The three lowest ¹S levels of C⁴⁺, with the repulsion screened at κ = 10

Two electrons move in continuous space around a fixed nucleus of charge 6. In atomic units,
H = p₁²/2 + p₂²/2 − 6/r₁ − 6/r₂ + exp(−10r₁₂)/r₁₂.
The ¹S sector has L = 0, even parity and symmetry in the positions of 1 and 2. Its continuum starts at E∞ = −18, the 1s energy of C⁵⁺. Enclose its lowest levels E₁ ≤ E₂ ≤ E₃, relative to the binding energies Bₖ = E∞ − Eₖ, taking the bound on E₄ from a homotopy.

Bounds and the final ranges are rounded outwards (lower ends down, upper ends up), but Ritz values along the path to the nearest. Gaps, shortfalls and margins come from the printed numbers, unless stated otherwise.

The start. Dropping exp(−10r₁₂)/r₁₂ leaves the hydrogenic H(0), whose lowest ¹S levels are at least −36.000 (1s²), −22.500 (1s2s), −20.000 (1s3s), −19.125 (1s4s), −18.720 (1s5s), −18.500 (1s6s) and −18.368 (1s7s).

The homotopy. H(t) = H(0) + t × exp(−10r₁₂)/r₁₂ increases with t, so a lower bound on a level holds for all later t. Each step picks a t at which level j is still under the known bound ρ on level j + 1, and bounds level j by Temple's inequality, Eⱼ ≥ ⟨H⟩ − σ²/(ρ − ⟨H⟩), for a function of 95 terms with variance σ². It starts from H(0)'s level 5 less a small allowance, and rounds each bound down:
t | known | ⟨H(t)⟩ | σ² | new
1 | E₅ ≥ −18.721 | −19.1030 | 0.00450 | E₄ ≥ −19.115
So the index falls from 5 to 4, and that level's Ritz value at t = 1 is −19.113.

The lowest Ritz values along the path, in the homotopy's space of 95 terms:
t | E₁ | E₂ | E₃ | E₄
0 | −36.000 | −22.500 | −20.000 | −19.125
0.25 | −35.852 | −22.474 | −19.993 | −19.122
0.5 | −35.707 | −22.449 | −19.986 | −19.119
0.75 | −35.565 | −22.424 | −19.978 | −19.116
1 | −35.426 | −22.400 | −19.972 | −19.113

Temple and Lehmann. Take the bound on E₄ as ρ = −19.115. No level lies between E₃ and ρ, so (H − E₃)(H + 19.115) ≥ 0. Any ψ with ⟨H⟩ < −19.115 and variance σ² then gives E₃ ≥ ⟨H⟩ − σ²/(−19.115 − ⟨H⟩). Temple's bound uses the third Rayleigh–Ritz function, and Lehmann's the function that maximizes the right-hand side, among
ψ = P(Ω) exp(−6r₁ − 1.7r₂) + P(Ω − 2) exp(−9r₁ − 9r₂) + (1 ↔ 2),
where each P(n) is any polynomial of degree n in r₁, r₂, r₁₂ (absent for n < 0). The table gives the Ritz upper bound, that function's variance, the two lower bounds, and the gap from Lehmann to Ritz.
Ω | terms | Ritz | σ² | Temple | Lehmann | gap/B₃ | seconds
1 | 4 | −4.4 | 301 | – | – | – | 0.03
2 | 11 | −19.91 | 0.860 | −21.0 | −20.09 | 0.091 | 0.06
3 | 23 | −19.969 | 0.125 | −20.12 | −20.013 | 0.022 | 0.1
4 | 42 | −19.9714 | 0.0111 | −19.985 | −19.9756 | 0.0021 | 0.3
5 | 69 | −19.97152 | 0.00262 | −19.9746 | −19.97247 | 4.8e-4 | 0.7
6 | 106 | −19.971528 | 7.92e-4 | −19.97246 | −19.97184 | 1.6e-4 | 1
7 | 154 | −19.971528 | 2.13e-4 | −19.97178 | −19.971625 | 4.9e-5 | 3
Up to Ω = 1 the Ritz value exceeds −19.115, so no lower bound is given. At Ω = 3, by the unrounded values, Lehmann gives up about 0.0033 in ⟨H⟩ to cut σ² from 0.125 to 0.0395. Interval arithmetic certifies −19.971625 ≤ E₃ ≤ −19.971528, and the upper bound gives the scale B₃ ≈ 1.972.

A certificate of 10 terms:
ψ = (1 − 4.28r₂ + 4.5r₂² − 2.35r₂³ + 0.696r₂⁴) exp(−6r₁ − 1.7r₂) + (−0.0678 − 0.494r₂ + 0.462r₁₂ + 1.91r₂r₁₂ − 0.93r₁₂²) exp(−9r₁ − 9r₂) + (1 ↔ 2)
has ⟨H⟩ ≈ −19.58860 and σ² ≈ 0.1857. Subtracting 0.1857/0.4736 gives E₃ ≥ −19.9808, which is 0.0047 B₃ short of the upper bound. Refitting without each term in turn, with unrounded coefficients, multiplies the shortfall by 1.7, 1.8, 2.6, 4.1, 2.6, 1.1, 1.1, 1.4, 1.1, 1.2.

What mattered for E₃. With the space at Ω = 6 restricted in one way at a time, the unrounded bounds lie this far from the unrounded Ritz value at Ω = 7, in units of B₃:
restriction | terms | Ritz above | Lehmann below
full space | 106 | 3.8e-7 | 1.6e-4
without exp(−9r₁ − 9r₂) | 84 | 8.7e-5 | 0.0020
no r₁₂ in P | 37 | 1.7e-4 | 0.0022
even powers of r₁₂ in P | 64 | 7.3e-5 | 0.0022
P linear in r₁₂ | 64 | 2.2e-5 | 0.0020
P quadratic in r₁₂ | 83 | 4.0e-6 | 0.0012

Level 2. The lower bound on E₃, rounded down, now serves as ρ = −19.98, with
ψ = P(Ω) exp(−6r₁ − 4.2r₂) + P(Ω − 2) exp(−9r₁ − 9r₂) + (1 ↔ 2).
Ω | terms | Ritz | σ² | Temple | Lehmann | gap/B₂ | seconds
1 | 4 | −21.37 | 31.6 | −45 | −36 | 3.3 | 0.03
2 | 11 | −22.35 | 3.66 | −23.9 | −22.57 | 0.050 | 0.06
3 | 23 | −22.397 | 0.329 | −22.54 | −22.425 | 0.0064 | 0.1
4 | 42 | −22.4000 | 0.0299 | −22.413 | −22.4046 | 0.0010 | 0.3
5 | 69 | −22.40012 | 0.00404 | −22.4018 | −22.40087 | 1.7e-4 | 0.5
6 | 106 | −22.40013 | 6.39e-4 | −22.40040 | −22.40025 | 2.7e-5 | 1
7 | 154 | −22.400133 | 1.38e-4 | −22.400191 | −22.400158 | 5.7e-6 | 3
At Ω = 2, by the unrounded values, Lehmann gives up about 0.045 in ⟨H⟩ to cut σ² from 3.66 to 0.605. So −22.400158 ≤ E₂ ≤ −22.400133, and the upper bound gives the scale B₂ ≈ 4.400.

A certificate of 9 terms:
ψ = (r₂ + 0.1r₁₂ − 4.3r₂² − 0.25r₂r₁₂ + 3r₂³ − 2.3r₂⁴) exp(−6r₁ − 4.2r₂) + (0.36 + 1.3r₂ + 1.9r₂²) exp(−9r₁ − 9r₂) + (1 ↔ 2)
has ⟨H⟩ ≈ −22.3860 and σ² ≈ 0.270. Subtracting 0.270/2.406 gives E₂ ≥ −22.499, which is 0.022 B₂ short of the upper bound. Refitted without each term in turn, the shortfall grows by factors of 9.7, 2.7, 6.0, 1.7, 1.7, 2.1, 20, 3.0, 1.5.

Where the slack in E₂ is. By quadrature, each range of the larger distance holds these shares of the Ritz function's probability and variance:
max(r₁, r₂) | probability at Ω = 6 | σ² at Ω = 2 | σ² at Ω = 6
below 0.08 | 0.1% | 18.2% | 16.4%
0.08 to 0.3 | 6.8% | 49.9% | 57.6%
0.3 to 1 | 44.3% | 22.4% | 25.1%
1 to 3 | 48.8% | 9.5% | 0.9%
above 3 | < 0.1% | < 0.1% | < 0.1%

Level 1. The lower bound on E₂, rounded down, now serves as ρ = −22.5, with
ψ = P(Ω) exp(−6r₁ − 6r₂) + P(Ω − 2) exp(−13r₁ − 13r₂) + (1 ↔ 2).
Ω | terms | Ritz | σ² | Temple | Lehmann | gap/B₁ | seconds
0 | 1 | −35.40 | 4.60 | −35.76 | −35.76 | 0.021 | 0.01
1 | 3 | −35.421 | 1.89 | −35.57 | −35.504 | 0.0048 | 0.02
2 | 8 | −35.424 | 0.792 | −35.486 | −35.451 | 0.0015 | 0.05
3 | 16 | −35.4254 | 0.223 | −35.443 | −35.4328 | 4.2e-4 | 0.1
5 | 47 | −35.42568 | 0.00752 | −35.42627 | −35.42594 | 1.5e-5 | 0.4
7 | 104 | −35.4256937 | 1.73e-4 | −35.425708 | −35.4256996 | 3.4e-7 | 1
So −35.4256996 ≤ E₁ ≤ −35.4256937, and the upper bound gives the scale B₁ ≈ 17.43.

A certificate of 8 terms:
ψ = (1 + 0.16r₂ + 0.45r₁₂ − 0.14r₁r₂ − 1.1r₁₂² + 1.2r₁₂³ − 0.47r₁₂⁴) exp(−6r₁ − 6r₂) + (−1.5r₁r₂) exp(−13r₁ − 13r₂) + (1 ↔ 2)
has ⟨H⟩ ≈ −35.42326 and σ² ≈ 0.110. Subtracting 0.110/12.92326 gives E₁ ≥ −35.4318, which is 3.5e-4 B₁ short of the upper bound. Refitted without each term in turn, the shortfall grows by factors of 1100, 1.7, 38, 1.3, 8.0, 3.4, 2.1, 1.5.

Uncertified moments of three trial functions for E₁, where a cusp is the mean logarithmic slope of ψ at contact:
function | Ritz, Ω = 2 | Lehmann, Ω = 2 | Ritz, Ω = 7
⟨r₁⟩ = ⟨r₂⟩ | 0.2552 | 0.2563 | 0.2552
⟨r₁₂⟩ | 0.3741 | 0.3750 | 0.3740
⟨1/r₁₂⟩ | 3.634 | 3.614 | 3.633
cusp in r₁ (Kato's value: −6) | −5.958 | −5.997 | −6.000
cusp in r₁₂ (Kato's value: 0.5) | 0.225 | 0.355 | 0.497

What the starting level buys:
start at t = 0 | steps in t | E₄ ≥ | margin over E₃'s upper bound, in B₃
E₄ ≥ −19.125 | none | −19.125 | 0.43
E₅ ≥ −18.721 | 1 | −19.115 | 0.43
E₆ ≥ −18.5 | 1, 1 | −19.115 | 0.43
E₇ ≥ −18.368 | 1, 1, 1 | −19.115 | 0.43

What follows. One unit of energy is about 27.211 eV, and the approximate values come from the lower ends. The last 2 columns show how far each lower bound falls short of the best upper one, divided by that level's scale.
k | Bₖ | ≈ Bₖ in eV | H(0) | Lehmann
1 | 17.4256937 to 17.4256996 | 474 | 0.033 | 3.4e-7
2 | 4.400133 to 4.400158 | 120 | 0.023 | 5.7e-6
3 | 1.971528 to 1.971625 | 53.6 | 0.014 | 4.9e-5
The fourth ¹S level is bound by at most 1.2.